Sturmian bounds for H₇⁶⁺ as a piece of the diamond lattice

Nuclei 1–7, each of charge 1, are fixed at (0,1,3), (1,0,2), (1,2,0), (2,1,1), (3,0,0), (3,2,2) and (4,3,1), in units of 2/√3. An electron in ℝ³, at distances r₁, …, r₇ from them, has H = −½Δ − 1/r₁ − … − 1/r₇ in atomic units. We enclose its ground energy E.

Bounds are rounded outwards (lower ones down, upper ones up), and the ratios Mv/v up for E's lower bound and down for its upper one. Gaps and percentages of −E come from the printed bounds.

The point group is C₁, and no two sites are equivalent. The table gives the distances Rᵢⱼ, the potential of the other charges Zⱼ, and ⟨H⟩ (rounded up) in each nucleus's own 1s orbital. Distances, overlaps and matrices are shown rounded, but used unrounded.
site | to 1 | to 2 | to 3 | to 4 | to 5 | to 6 | to 7 | Σ Zⱼ/Rᵢⱼ | 1s energy
1 | 0 | 2 | 3.83 | 3.27 | 5.03 | 3.83 | 5.66 | 1.70 | −2.17
2 | 2 | 0 | 3.27 | 2 | 3.27 | 3.27 | 5.03 | 2.12 | −2.55
3 | 3.83 | 3.27 | 0 | 2 | 3.27 | 3.27 | 3.83 | 1.94 | −2.40
4 | 3.27 | 2 | 2 | 0 | 2 | 2 | 3.27 | 2.61 | −2.99
5 | 5.03 | 3.27 | 3.27 | 2 | 0 | 3.27 | 3.83 | 1.88 | −2.34
6 | 3.83 | 3.27 | 3.27 | 2 | 3.27 | 0 | 2 | 2.18 | −2.61
7 | 5.66 | 5.03 | 3.83 | 3.27 | 3.83 | 2 | 0 | 1.70 | −2.17
Site 4 gives E ≤ −2.99, and merging all 7 units of charge gives E ≥ −24.5.

In the inner product of −½Δ + k²/2, k/rᵢ = Σₙ Pᵢₙ/n, where Pᵢₙ projects on the n² Sturmians of shell n about site i (hydrogen orbitals, all with exponent k). So H ≥ −k²/2 exactly when K = Σ ZᵢPᵢₙ/n is at most k (Birman–Schwinger). Past shell N, replacing 1/n by 1/(N+1) raises K and gives a lower bound on E, while replacing it by 0 gives an upper bound. As Σₙ Pᵢₙ = 1, either leaves a finite matrix.

For N = 1, K ≤ 3.5 + ½Σ ZᵢPᵢ₁, and that sum's nonzero eigenvalues are those of Mᵢⱼ = S(Rᵢⱼ)Zⱼ, with the overlap S(R) = (1+kR)e^(−kR). For a positive v, the top one lies between the least and greatest (Mv)ᵢ/vᵢ (Collatz–Wielandt). At k = 4.1, S(2) = 0.0025 and the rest are under 0.0005. With v = 1 the greatest ratio is 1.011. So K ≤ 3.5 + 1.011/2 ≤ 4.1, and E ≥ −8.405.
For the upper bound, K ≥ Σ ZᵢPᵢ₁. At k = 1.5, S(2) = 0.199, S(3.27) = 0.044, S(3.83) = 0.022, S(5.03) = 0.0045 and S(5.66) = 0.0020. Here are M and a v:
M | 1 | 2 | 3 | 4 | 5 | 6 | 7 | v | Mv/v
1 | 1 | 0.199 | 0.022 | 0.044 | 0.004 | 0.022 | 0.002 | 3 | 1.507
2 | 0.199 | 1 | 0.044 | 0.199 | 0.044 | 0.044 | 0.004 | 5 | 1.515
3 | 0.022 | 0.044 | 1 | 0.199 | 0.044 | 0.044 | 0.022 | 4 | 1.534
4 | 0.044 | 0.199 | 0.199 | 1 | 0.199 | 0.199 | 0.044 | 7 | 1.549
5 | 0.004 | 0.044 | 0.044 | 0.199 | 1 | 0.044 | 0.022 | 4 | 1.521
6 | 0.022 | 0.044 | 0.044 | 0.199 | 0.044 | 1 | 0.199 | 5 | 1.525
7 | 0.002 | 0.004 | 0.022 | 0.044 | 0.022 | 0.199 | 1 | 3 | 1.501
So K reaches 1.501 ≥ 1.5, and E ≤ −1.125.

More shells, with k tuned, give these bounds in interval arithmetic.
N | functions | tail 7/(N+1) | lower | upper | gap/(−E) | time
1 | 7 | 7/2 | −8.02 | −1.14 | 223% | 50 ms
2 | 35 | 7/3 | −4.60 | −1.69 | 94% | 50 ms
3 | 98 | 7/4 | −3.51 | −2.25 | 41% | 50 ms
4 | 210 | 7/5 | −3.23 | −2.68 | 18% | 90 ms
6 | 637 | 1 | −3.126 | −3.041 | 2.7% | 0.3 s
8 | 1428 | 7/9 | −3.112 | −3.085 | 0.87% | 1.8 s
9 | 1995 | 7/10 | −3.109 | −3.091 | 0.58% | 4.1 s
From N = 6 to 9 the gap falls like N^−3.8. The upper bound passes site 4's −2.99 by N = 6. An uncertified Ritz calculation in 337 Gaussians gives −3.102.

A cut only misprices the weight beyond it. Here, uncertified, are the N = 9 trial state's weights ⟨Pᵢₙ⟩ in percent, the Gaussians' ⟨1/rᵢ⟩ = −∂E/∂Zᵢ, and the same derivative of the N = 2 lower bound.
site | n=1 | 2 | 3 | 4 | 5 | 6 | 7 | n>7 | ⟨1/rᵢ⟩ | at N=2
1 | 0.4 | 2.1 | 8.6 | 21.1 | 30.4 | 23.8 | 8.4 | 5.2 | 0.320 | 1.01
2 | 6.1 | 15.2 | 29.2 | 31.4 | 13.9 | 1.8 | 0.7 | 1.7 | 0.523 | 1.25
3 | 4.1 | 13.3 | 30.3 | 34.2 | 14.1 | 1.3 | 0.9 | 1.8 | 0.491 | 1.13
4 | 47.3 | 36.5 | 11.9 | 3.0 | 0.8 | 0.1 | 0.1 | 0.3 | 1.07 | 1.86
5 | 3.1 | 11.3 | 28.4 | 35.4 | 17.1 | 2.1 | 0.7 | 1.9 | 0.467 | 1.13
6 | 8.3 | 18.1 | 30.7 | 29.3 | 10.6 | 0.9 | 0.7 | 1.4 | 0.563 | 1.25
7 | 0.5 | 2.4 | 9.2 | 21.6 | 29.5 | 22.5 | 8.4 | 5.9 | 0.323 | 1.01
So ⟨−½Δ⟩ ≈ −3.102 + 0.320 + 0.523 + 0.491 + 1.07 + 0.467 + 0.563 + 0.323 ≈ 0.66. Cutting only some sites from 6 shells to 2 drops the lower bound from −3.126 to −3.347 for {1} (7.1% of −E), −3.347 for {7} (7.1%), −3.245 for {5} (3.8%), −3.236 for {3} (3.6%), −3.232 for {2} (3.4%), −3.220 for {6} (3.0%) and −3.141 for {4} (0.49%).

Changing the charge of {6}, at N = 6:
charge | E
0.25 | [−2.760, −2.683]
0.5 | [−2.873, −2.795]
0.75 | [−2.993, −2.913]
1 | [−3.126, −3.041]
1.25 | [−3.29, −3.18]
1.5 | [−3.55, −3.35]
E is concave in it, with slope −⟨1/r₆⟩. So the chords from 1 to 0.25 and 1.25 prove 0.37 ≤ ⟨1/r₆⟩ ≤ 0.996.